Testing six moments of two qubits

X, Y, Z are Pauli matrices. Does any state have these means?
  (a) ⟨X₁⟩ = −0.5, ⟨Z₂⟩ = −0.7, ⟨X₁X₂⟩ = 0.6, ⟨X₁Z₂⟩ = 0.1, ⟨Z₁X₂⟩ = −0.6, ⟨Z₁Z₂⟩ = −0.2
  (b) ⟨X₁⟩ = 0.6, ⟨Z₂⟩ = 0, ⟨X₁X₂⟩ = 0.6, ⟨X₁Z₂⟩ = 0, ⟨Z₁X₂⟩ = −0.8, ⟨Z₁Z₂⟩ = −0.2
  (c) ⟨X₁⟩ = −0.8, ⟨Z₂⟩ = 0, ⟨X₁X₂⟩ = −0.8, ⟨X₁Z₂⟩ = 0, ⟨Z₁X₂⟩ = 0.6, ⟨Z₁Z₂⟩ = 0.2
  (d) ⟨X₁⟩ = 0.8, ⟨Z₂⟩ = −0.6, ⟨X₁X₂⟩ = −0.2, ⟨X₁Z₂⟩ = −0.8, ⟨Z₁X₂⟩ = 1, ⟨Z₁Z₂⟩ = 0

(a) For A = x₁ + x₂·X₁ + x₃·Z₂ + x₄·iY₁Z₂ + x₅·iX₁Y₂ with real x, every state has ⟨A†A⟩ = xᵀMx ≥ 0. Here Mᵢⱼ is the real part of ⟨Oᵢ†Oⱼ⟩, for the operators O in A:
  M₁₁ = 1; M₁₂ = ⟨X₁⟩; M₁₃ = ⟨Z₂⟩; M₁₄ = 0; M₁₅ = 0
  M₂₂ = 1; M₂₃ = ⟨X₁Z₂⟩; M₂₄ = −⟨Z₁Z₂⟩; M₂₅ = 0
  M₃₃ = 1; M₃₄ = 0; M₃₅ = ⟨X₁X₂⟩
  M₄₄ = 1; M₄₅ = −⟨Z₁X₂⟩
  M₅₅ = 1
With the given numbers, M = [[1, −0.5, −0.7, 0, 0], [−0.5, 1, 0.1, 0.2, 0], [−0.7, 0.1, 1, 0, 0.6], [0, 0.2, 0, 1, 0.6], [0, 0, 0.6, 0.6, 1]]. No principal 2 × 2 minor is negative. Completing squares,
  10xᵀMx = (2/5)(x₂ + 5x₄ + 3x₅)² + (1/10)(10x₁ − 5x₂ − 7x₃)² + (1/40)(−3x₂ + 15x₃ + 16x₅)² + (11/40)(5x₂ − x₃)² − (4/5)x₃².

The squared forms are independent, so a negative coefficient makes xᵀMx negative for some x, and no state has these means. For example, A = 3 + X₁ + 4Z₂ + 2iY₁Z₂ − 3iX₁Y₂ demands 39 + 6⟨X₁⟩ + 24⟨Z₂⟩ + 8⟨X₁Z₂⟩ − 4⟨Z₁Z₂⟩ − 24⟨X₁X₂⟩ + 12⟨Z₁X₂⟩ ≥ 0, but 39 + 6·(−0.5) + 24·(−0.7) + 8·0.1 − 4·(−0.2) − 24·0.6 + 12·(−0.6) = −0.8.

(b) With the given numbers, M = [[1, 0.6, 0, 0, 0], [0.6, 1, 0, 0.2, 0], [0, 0, 1, 0, 0.6], [0, 0.2, 0, 1, 0.8], [0, 0, 0.6, 0.8, 1]]. Completing squares,
  5xᵀMx = (1/5)(5x₁ + 3x₂)² + (1/5)(5x₃ + 3x₅)² + (1/5)(5x₄ + 4x₅)² + (1/80)(16x₂ + 5x₄)² − (5/16)x₄².

No state has these means: A = 1 − X₁ + 2Z₂ + 3iY₁Z₂ − 4iX₁Y₂ demands 31 − 2⟨X₁⟩ + 4⟨Z₂⟩ − 4⟨X₁Z₂⟩ + 6⟨Z₁Z₂⟩ − 16⟨X₁X₂⟩ + 24⟨Z₁X₂⟩ ≥ 0, but 31 − 2·0.6 + 6·(−0.2) − 16·0.6 + 24·(−0.8) = −0.2.

(c) With the given numbers, M = [[1, −0.8, 0, 0, 0], [−0.8, 1, 0, −0.2, 0], [0, 0, 1, 0, −0.8], [0, −0.2, 0, 1, −0.6], [0, 0, −0.8, −0.6, 1]]. Completing squares,
  5xᵀMx = (1/5)(5x₁ − 4x₂)² + (1/5)(5x₃ − 4x₅)² + (1/5)(−5x₄ + 3x₅)² + (1/45)(9x₂ − 5x₄)² − (5/9)x₄².

No state has these means: A = 1 + X₁ + 2Z₂ + 2iY₁Z₂ + 3iX₁Y₂ demands 19 + 2⟨X₁⟩ + 4⟨Z₂⟩ + 4⟨X₁Z₂⟩ − 4⟨Z₁Z₂⟩ + 12⟨X₁X₂⟩ − 12⟨Z₁X₂⟩ ≥ 0, but 19 + 2·(−0.8) − 4·0.2 + 12·(−0.8) − 12·0.6 = −0.2.

(d) With the given numbers, M = [[1, 0.8, −0.6, 0, 0], [0.8, 1, −0.8, 0, 0], [−0.6, −0.8, 1, 0, −0.2], [0, 0, 0, 1, −1], [0, 0, −0.2, −1, 1]]. Completing squares,
  5xᵀMx = 5(x₄ − x₅)² + (1/5)(5x₁ + 4x₂ − 3x₃)² + (1/45)(9x₂ − 8x₃)² + (1/144)(16x₃ − 9x₅)² − (9/16)x₅².

No state has these means: A = X₁ + Z₂ + 2iY₁Z₂ + 2iX₁Y₂ demands 10 + 2⟨X₁Z₂⟩ − 4⟨Z₁Z₂⟩ + 4⟨X₁X₂⟩ − 8⟨Z₁X₂⟩ ≥ 0, but 10 + 2·(−0.8) + 4·(−0.2) − 8 = −0.4.